Euler–Rayleigh sums for a confined well in three dimensions

(a) A particle in three dimensions is kept in r < 1, with ∂ψ/∂n = −ψ at r = 1. It has H = p² − λv, with ħ = 1 and v = 1. Enclose the coupling λ₁ above which it has a negative level. Also bound the next such coupling λ₂ with the same symmetry.
(b) Enclose the coupling λ₁ above which it has a negative level with angular momentum ℓ = 1. The rest is as in (a).
(c) Enclose the coupling λ₁ above which it has a negative level with angular momentum ℓ = 3. The rest is as in (a).

Bounds are rounded outwards (lower ones down, upper ones up). Gaps and percentages come from the rounded numbers as printed.

(a) The lowest state f is radial. Here ∇²f = f″ + 2f′/r, with weight r². The wall sets f′(1) = −f(1). The regular solution of −∇²f = λvf is Σ(−λ)ᵏfₖ, with f₀ = 1, and each rⁿ in vfₖ puts rⁿ⁺²/((n + 2)(n + 3)) into fₖ₊₁. With cₖ = fₖ(1) + fₖ′(1), Σ(−λ)ᵏcₖ is entire of order ½ and equals Π(1 − λ/λⱼ). Newton's identities give sₖ = Σλⱼ⁻ᵏ, and sₖ^(−1/k) < λ₁ < sₖ₋₁/sₖ.

Order 1:
  f₁ = r²/6
  c₁ = 1/2
  s₁ = c₁ = 1/2
so λ₁ ≥ 2.

Order 2:
  f₂ = r⁴/120
  c₂ = 1/24
  s₂ = c₁s₁ − 2c₂ = 1/4 − 1/12 = 1/6
so λ₁ ≥ 2.449 and λ₁ ≤ 3.

Order 3:
  f₃ = r⁶/5040
  c₃ = 1/720
  s₃ = c₁s₂ − c₂s₁ + 3c₃ = 1/12 − 1/48 + 1/240 = 1/15
so λ₁ ≥ 2.4662 and λ₁ ≤ 2.5.

Order 4:
  f₄ = r⁸/362880
  c₄ = 1/40320
  s₄ = c₁s₃ − c₂s₂ + c₃s₁ − 4c₄ = 1/30 − 1/144 + 1/1440 − 1/10080 = 17/630
so λ₁ ≥ 2.467305 and λ₁ ≤ 2.470589.

Order 5:
  f₅ = r¹⁰/39916800
  c₅ = 1/3628800
  s₅ = c₁s₄ − c₂s₃ + c₃s₂ − c₄s₁ + 5c₅ = 17/1260 − 1/360 + 1/4320 − 1/80640 + 1/725760 = 31/2835
so λ₁ ≥ 2.4673926 and λ₁ ≤ 2.467742.

So 2.4673926 ≤ λ₁ ≤ 2.4677420, a gap of 0.014% of λ₁ itself. Numerically (uncertified) λ₁ ≈ 2.46740110. On the same scale the lower bounds 2.0000000, 2.4490000, 2.4662000, 2.4673050 and 2.4673926 miss it by 19%, 0.75%, 0.049%, 0.0039% and 0.00034%, and the upper bounds 3.0000000, 2.5000000, 2.4705890 and 2.4677420 by 22%, 1.3%, 0.13% and 0.014%.

Removing the first term from s₂, which works best, gives λ₂ ≥ (1/6 − 1/2.467742²)^(−1/2) ≥ 20.1, against about 22.2 (uncertified).

(b) Writing ψ = rYf(r), with Y a spherical harmonic, makes f a radial function in 5 dimensions, with ∇²f = f″ + 4f′/r and weight r⁴. The wall sets f′(1) = −2f(1). The regular solution of −∇²f = λvf is Σ(−λ)ᵏfₖ, with f₀ = 1, and each rⁿ in vfₖ puts rⁿ⁺²/((n + 2)(n + 5)) into fₖ₊₁. With cₖ = fₖ(1) + fₖ′(1)/2, Σ(−λ)ᵏcₖ is entire of order ½ and equals Π(1 − λ/λⱼ).

Order 1:
  f₁ = r²/10
  c₁ = 1/5
  s₁ = c₁ = 1/5
so λ₁ ≥ 5.

Order 2:
  f₂ = r⁴/280
  c₂ = 3/280
  s₂ = c₁s₁ − 2c₂ = 1/25 − 3/140 = 13/700
so λ₁ ≥ 7.33 and λ₁ ≤ 10.77.

Order 3:
  f₃ = r⁶/15120
  c₃ = 1/3780
  s₃ = c₁s₂ − c₂s₁ + 3c₃ = 13/3500 − 3/1400 + 1/1260 = 149/63000
so λ₁ ≥ 7.505 and λ₁ ≤ 7.853.

Order 4:
  f₄ = r⁸/1330560
  c₄ = 1/266112
  s₄ = c₁s₃ − c₂s₂ + c₃s₁ − 4c₄ = 149/315000 − 39/196000 + 1/18900 − 1/66528 = 15131/48510000
so λ₁ ≥ 7.5247 and λ₁ ≤ 7.5825.

Order 5:
  f₅ = r¹⁰/172972800
  c₅ = 1/28828800
  s₅ = c₁s₄ − c₂s₃ + c₃s₂ − c₄s₁ + 5c₅ = 15131/242550000 − 149/5880000 + 13/2646000 − 1/1330560 + 1/5765760 = 260941/6306300000
so λ₁ ≥ 7.52742 and λ₁ ≤ 7.53822.

So 7.52742 ≤ λ₁ ≤ 7.53822, a gap of 0.14% of λ₁ itself. Numerically (uncertified) λ₁ ≈ 7.527930. On the same scale the lower bounds 5.00000, 7.33000, 7.50500, 7.52470 and 7.52742 miss it by 34%, 2.6%, 0.30%, 0.043% and 0.0068%, and the upper bounds 10.77000, 7.85300, 7.58250 and 7.53822 by 43%, 4.3%, 0.72% and 0.14%.

Removing the first term from s₂, which works best, gives λ₂ ≥ (13/700 − 1/7.53822²)^(−1/2) ≥ 32, against about 37.4 (uncertified).

(c) Writing ψ = r³Yf(r), with Y a spherical harmonic, makes f a radial function in 9 dimensions, with ∇²f = f″ + 8f′/r and weight r⁸. The wall sets f′(1) = −4f(1). The regular solution of −∇²f = λvf is Σ(−λ)ᵏfₖ, with f₀ = 1, and each rⁿ in vfₖ puts rⁿ⁺²/((n + 2)(n + 9)) into fₖ₊₁. With cₖ = fₖ(1) + fₖ′(1)/4, Σ(−λ)ᵏcₖ is entire of order ½ and equals Π(1 − λ/λⱼ).

Order 1:
  f₁ = r²/18
  c₁ = 1/12
  s₁ = c₁ = 1/12
so λ₁ ≥ 12.

Order 2:
  f₂ = r⁴/792
  c₂ = 1/396
  s₂ = c₁s₁ − 2c₂ = 1/144 − 1/198 = 1/528
so λ₁ ≥ 22.9 and λ₁ ≤ 44.

Order 3:
  f₃ = r⁶/61776
  c₃ = 5/123552
  s₃ = c₁s₂ − c₂s₁ + 3c₃ = 1/6336 − 1/4752 + 5/41184 = 17/247104
so λ₁ ≥ 24.4 and λ₁ ≤ 27.53.

Order 4:
  f₄ = r⁸/7413120
  c₄ = 1/2471040
  s₄ = c₁s₃ − c₂s₂ + c₃s₁ − 4c₄ = 17/2965248 − 1/209088 + 5/1482624 − 1/617760 = 49/18120960
so λ₁ ≥ 24.66 and λ₁ ≤ 25.443.

So 24.660 ≤ λ₁ ≤ 25.443, a gap of 3.2% of λ₁ itself. Numerically (uncertified) λ₁ ≈ 24.7349. On the same scale the lower bounds 12.000, 22.900, 24.400 and 24.660 miss it by 51%, 7.4%, 1.4% and 0.30%, and the upper bounds 44.000, 27.530 and 25.443 by 78%, 11% and 2.9%.

Removing the first term from s₂, which works best, gives λ₂ ≥ (1/528 − 1/25.443²)^(−1/2) ≥ 53.5, against about 76.1 (uncertified).